The magnetization curve of a spin-(1, 1, ½) Heisenberg strip with three sites, two triangles and two squares per cell

Each cell n ∈ ℤ has spins aₙ, bₙ and cₙ of lengths 1, 1 and ½ (ħ = 1), and

H = H₀ − h Sᶻ_total, with H₀ = Σₙ [2 (aₙ·bₙ + aₙ·aₙ₊₁ + bₙ·cₙ + bₙ·bₙ₊₁ + cₙ·aₙ₊₁) − aₙ·cₙ].

Bound M, the ground state's Sᶻ per cell, for h ≥ 0.

Bounds on energies, M and h are rounded outwards (lower ones down, upper ones up). Widths come from the printed bounds.

Let e(h) be the ground-state energy per cell. At h = 7.5, the translates of

K = a₁·b₁ + a₂·b₂ − a₁·c₁ + 2 a₁·a₂ + 2 b₁·c₁ + 2 b₁·b₂ + 2 c₁·a₂ − 3 aᶻ₁ − 4.5 aᶻ₂ − 4.5 bᶻ₁ − 3 bᶻ₂ − 7.5 cᶻ₁

add up to H. The lowest sectors of K begin at −14.303 for total Sᶻ = ½ (35 states), −15.8544 for 3/2 (26), −15.8539 for 5/2 (14) and −14.293 for 7/2 (5). So e(7.5) ≥ −15.855.

Below, L ≤ e comes in the same way from clusters of up to eight spins, with optimized weights. These are separate certificates, which are not printed, and L(7.5) = −15.336 improves on the bound from K. A matrix-product state with ⟨H₀⟩ ≤ ε and magnetization m (both rounded safely) gives e ≤ U = ε − hm, rounded up. Reversing all spins shows that M ≥ 0 for h > 0. A ground state at h is a trial state at h′, so (h′ − h)M ≤ U(h) − L(h′), and the best h′ on each side gives the last column. A cluster certificate proves M = 2.5 for h > 13.358.

h | ε | m | U | L | proved M
0 | −10.2814 | 0 | −10.2814 | −10.843 | within ±0.38
1.5 | −10.1053 | 0.2117 | −10.4228 | −10.925 | 0 to 0.64
3 | −9.4833 | 0.4871 | −10.9446 | −11.416 | 0.03 to 0.90
4.5 | −8.4245 | 0.7695 | −11.8872 | −12.33 | 0.32 to 1.15
6 | −6.9679 | 1.0471 | −13.2505 | −13.629 | 0.61 to 1.40
7.5 | −5.13 | 1.3194 | −15.0255 | −15.336 | 0.93 to 1.66
9 | −2.9007 | 1.5896 | −17.2071 | −17.501 | 1.24 to 1.90
10.5 | −0.2506 | 1.8614 | −19.7953 | −20.052 | 1.52 to 2.12
12 | 2.887 | 2.1402 | −22.7954 | −22.962 | 1.82 to 2.31
13.5 | 7.5 | 2.5 | −26.25 | −26.25 | 2.5

The trial magnetization rises at every step of this grid until it saturates.

At h = 6, the rows 4.5 and 7.5 give (−12.33 + 13.2505)/1.5 ≤ M ≤ (−13.2505 + 15.336)/1.5. That interval depends on the cluster (a run of sites in the order a₁, b₁, c₁, a₂, …) as follows. The row a₁…b₂ beats the −15.855 of K on the same cluster, because K has simple weights in place of the optimal ones.

best of up to three clusters of each length, by the sum of both L | L(4.5) | L(7.5) | M(6) | width, as a part of saturation | time
a₁…b₂ | −13.102 | −15.853 | 0.09 to 1.74 | 66% | 0.08 s
a₁…c₂ | −13.037 | −15.836 | 0.14 to 1.73 | 64% | 0.2 s
b₁…b₃ | −12.654 | −15.65 | 0.39 to 1.60 | 48% | 0.6 s
first table (up to 8 spins) | −12.33 | −15.336 | 0.61 to 1.40 | 32% | 2 s

The rounded table can't prove an exactly flat plateau, but it limits how wide one can be. A state of magnetization M has ⟨H₀⟩ ≥ L + hM for every row of the first table. To be a ground state it must lie at or below every trial energy, which is possible only between the fields listed here for chosen values of M.

M | ⟨H₀⟩ ≥ | lowest h | highest h
1/2 | −9.916 | (−9.916 + 10.2814)/0.5 ≥ 0.73 | (−6.9679 + 9.916)/(1.0471 − 0.5) ≤ 5.39
3/2 | −4.001 | (−4.001 + 6.9679)/(1.5 − 1.0471) ≥ 6.55 | (−0.2506 + 4.001)/(1.8614 − 1.5) ≤ 10.38